Bound states of a waveguide link with two leads

· · · · A · · ·
· B · · C · D ·
E F G H I J K L
· M · N O P · ↓
· · · · · ↓ · ·

The lettered columns are 2, 3, 2, 2, 2, 3, 3 and 3 wide, and the rows, from the top, 3, 3, 3 and 2 high. Each arrow continues its row or column to infinity. With hard walls, bound the eigenvalues λₙ of −∇² below the continuum.

Bounds are rounded outwards (lower ones down, upper ones up). Gaps and binding energies come from the printed numbers.

The leads are 3 wide, so the continuum's edge is π²/9 = 1.096623. Hersch's method gives each shared border its own number p, and adds p∫ψ² over that border to the energy on one side and −p∫ψ² on the other, which changes nothing in total. Each piece then separates into intervals with these Robin coefficients at their ends (∞ at walls), and λ₁ is at least the lowest piece's level. The table gives each interval's two coefficients and its ground state, with rounded constants and coordinates measured within the piece, and adds up the exact levels, each rounded down.

piece | x ends: ground state | y ends: ground state | level ≥
A | (∞, ∞): sin(πx/2) | (−1.42, ∞): sinh(1.42(3−y)) | 2.467 − 2.015 = 0.452
B | (∞, ∞): sin(πx/3) | (−0.81, ∞): sinh(0.796(3−y)) | 1.096 − 0.635 = 0.461
C | (∞, ∞): sin(πx/2) | (−1.41, 1.42): sinh(1.41(3−y) + 2.8) | 2.467 − 1.989 = 0.478
D | (∞, ∞): sin(πx/3) | (−0.81, ∞): sinh(0.796(3−y)) | 1.096 − 0.635 = 0.461
E | (∞, −0.87): sinh(0.803x) | (∞, ∞): sin(πy/3) | −0.645 + 1.096 = 0.451
F | (0.87, −0.14): sin(0.263x + 0.29) | (0.87, 0.81): cos(0.622y − 0.95) | 0.068 + 0.386 = 0.454
G | (0.14, −0.75): cosh(0.795x + 0.18) | (∞, ∞): sin(πy/3) | −0.633 + 1.096 = 0.463
H | (0.75, −0.34): sinh(0.198x + 0.27) | (0.42, ∞): sin(0.703(3−y)) | −0.040 + 0.494 = 0.454
I | (0.34, 0.12): cos(0.452x − 0.64) | (0.14, 1.41): sin(0.501(3−y) + 0.34) | 0.204 + 0.250 = 0.454
J | (−0.12, 0.42): sin(0.195(3−x) + 0.43) | (0.24, ∞): sin(0.643(3−y)) | 0.037 + 0.413 = 0.450
K | (−0.42, 0.48): sinh(0.415(3−x) + 1.3) | (∞, 0.81): sin(0.790y) | −0.173 + 0.623 = 0.450
L | (−0.48, ∞): sinh(0.400(3−x)) | (0.8, ∞): sin(0.788(3−y)) | −0.161 + 0.620 = 0.459
M | (∞, ∞): sin(πx/3) | (∞, −0.87): sinh(0.803y) | 1.096 − 0.645 = 0.451
N | (∞, −0.25): sin(0.583x) | (∞, −0.42): sin(0.341y) | 0.339 + 0.116 = 0.455
O | (0.25, −0.19): sinh(0.130x + 0.57) | (∞, −0.14): sin(0.685y) | −0.017 + 0.468 = 0.451
P | (0.19, ∞): sin(0.622(3−x)) | (0.8, −0.24): sin(0.253y + 0.31) | 0.387 + 0.063 = 0.450

The leads at L and P, with p = −0.8, have π²/9 − 0.8² ≥ 0.456. So λ₁ ≥ 0.450.

Cutting off a lead 1.5 widths down with a Robin wall of coefficient κ leaves a tail that costs at least its threshold minus κ². So λₙ is at least the smaller of that and the cut region's n-th level, which finite elements bound by Lehmann–Goerisch. The same functions, with tails that decay at the rate κ, give upper bounds. Binding is the edge minus the upper bound.

n | κ | lower | upper | binding/edge | gap/binding
1 | 0.7749 | 0.495977 | 0.495984 | 54.8% | 0.0012%
2 | 0.5906 | 0.747620 | 0.747688 | 31.8% | 0.019%
3 | 0.5106 | 0.835716 | 0.835752 | 23.8% | 0.014%
4 | 0.3581 | 0.968318 | 0.968340 | 11.7% | 0.017%

Neumann cuts at the arrows' tails leave level 5 at or above 1.147, so exactly four levels lie below the edge. The maps give the trial probabilities in percent (uncertified), with the sign of ψ, or ± where both signs matter.

n = 1, with 1% in the leads:
 ·  ·  ·  · <1  ·  ·  ·
 · <1  ·  · <1  · <1  ·
<1 <1  1 10 31 26  2 <1
 · <1  ·  3 12 14  ·  ·

n = 2, with under 1% in the leads:
  ·   ·   ·   ·  <1   ·   ·   ·
  ·  +8   ·   ·  <1   ·  <1   ·
 +5 +68  +9  +2  <1  −1  −1  <1
  ·  +5   ·  <1  <1  −1   ·   ·

n = 3, with 3% in the leads:
  ·   ·   ·   ·  <1   ·   ·   ·
  ·  <1   ·   ·  <1   ·  +8   ·
 <1  +3  <1  −6  −5 +11 +44 +14
  ·  <1   ·  −2  −2  +2   ·   ·

n = 4, with 11% in the leads:
  ·   ·   ·   ·  <1   ·   ·   ·
  ·  <1   ·   ·  <1   ·  +2   ·
 <1  −2  +3 +19  +7 −12 +10 +12
  ·  <1   ·  +4  ±2 −16   ·   ·